Slowest relaxation of a stirred mixture of 3 species

N particles react by
2A ⇌ 2B, k = 3 forward, 27 back
2A ⇌ B + C, k = 2 forward, 6 back
2A ⇌ 2C, k = 3 forward, 3 back
A + B ⇌ B + C, k = 1 forward, 1 back
A + C ⇌ 2B, k = 3 forward, 27 back
at rates k·nn′/N, or k·n(n − 1)/N for like reactants. Bound the master equation's least nonzero decay rate Δ, over all compositions, as N → ∞.

All bounds are rounded outwards (lower ones down, upper ones up). The percentage width comes from the printed bounds.

Write dp/dt = −Hp/N. Detailed balance holds at A:B:C = 3:1:3, so H is similar to a sum of positive terms hᵢⱼ, one for each pair of particles. Two particles: H = [[16,0,0,−54,−6,−6], [0,1,0,0,−1,0], [0,0,3,−54,0,0], [−6,0,−3,108,0,0], [−4,−1,0,0,7,0], [−6,0,0,0,0,6]] on AA,AB,AC,BB,BC,CC. So a pair term has norm at most 112.841.

Upper bounds. The fractions obey a′ = −16a² − ab − 3ac + 81b² + 13bc + 6c², b′ = 8a² + 6ac − 108b² − 6bc, c′ = 8a² + ab − 3ac + 27b² − 7bc − 6c². Near an equilibrium, linear observables are eigenfunctions up to an error of order 1/√N, so each nonzero eigenvalue x of the linearized dynamics is at least Δ. Its matrix is minus the Jacobian. For example, by composition A:B:C,
3:1:3 has [[106,−198,−40], [−66,234,−12], [−40,−36,52]]/7, x(7x² − 392x + 3912) = 0, so Δ ≤ 12.996.

Lower bounds. H² sums products of pair terms that coincide (≥ 0), share one particle (T) or are disjoint (R ≥ 0). If T + tR ≥ κH for n particles and some fixed t, averaging over the n-subsets of N particles gives T + tR(n − 3)/(N − 3) ≥ κH(N − 2)/(n − 2). For large N the left side is at most H², so Δ ≥ κ/(n − 2). For n = 3, κ is the least generalized eigenvalue away from the zero mode. On the class of connected states on which H acts:
AAA,AAB,AAC,ABB,ABC,ACC,BBB,BBC,BCC,CCC: H = [[48,0,0,−54,−6,−6,0,0,0,0], [0,18,0,0,−1,0,−162,−12,−6,0], [0,0,22,−54,0,0,0,−54,−12,−18], [−18,0,−6,110,0,0,0,−2,0,0], [−12,−2,0,0,11,0,−162,0,−2,0], [−18,0,0,0,0,12,0,−54,0,0], [0,−6,0,0,−3,0,324,0,0,0], [0,−4,−6,−2,0,−6,0,122,0,0], [0,−6,−4,0,−1,0,0,0,20,0], [0,0,−6,0,0,0,0,0,0,18]], T = [[1536,0,0,−1836,−216,−228,972,432,12,0], [0,738,96,12,309,72,−35154,−1404,−94,0], [0,288,306,−1026,6,0,0,−972,−228,−324], [−612,4,−114,1246,72,84,0,−124,72,108], [−432,618,4,432,436,48,−35964,24,−34,0], [−684,216,0,756,72,162,0,−1242,0,0], [36,−1302,0,0,−666,0,69984,0,6,0], [144,−468,−108,−124,4,−138,0,3286,0,0], [12,−94,−76,216,−17,0,162,0,266,0], [0,0,−108,324,0,0,0,0,0,216]], κ = −12.30
That proves nothing.

Lower bounds on Δ as n grows. Knabe's version uses only the n-particle gap ε and the pair term's norm, and the other columns are κ/(n − 2):
n | largest matrix | gap ε of H ≥ | Knabe (ε − 112.841)/(n − 2) | t = 0 | t = 1 | t = 100 | seconds
3 | 10 | 7.074 | none | fails (≈ −12) | fails (≈ −12) | fails (≈ −12) | 0.01
4 | 15 | 15.21 | none | fails (≈ −3.6) | fails (≈ −1.4) | 11.6 | 0.02
5 | 21 | 25.63 | none | fails (≈ −0.82) | 1.95 | 12.71 | 0.02
7 | 36 | 52.48 | none | 1.22 | 5.81 | 12.912 | 0.03
10 | 66 | 106 | none | 2.50 | 9.50 | 12.958 | 0.04
15 | 136 | 178.2 | 5.02 | 3.45 | 11.5 | 12.976 | 0.08
25 | 351 | 308.9 | 8.52 | 4.23 | 12.33 | 12.985 | 0.6

So 12.985 ≤ Δ ≤ 12.996, a width of 0.085% of the upper bound. A worst state (uncertified) at n = 25, t = 100 has mean composition 42:14:44%, against 43:14:43% for the best equilibrium above.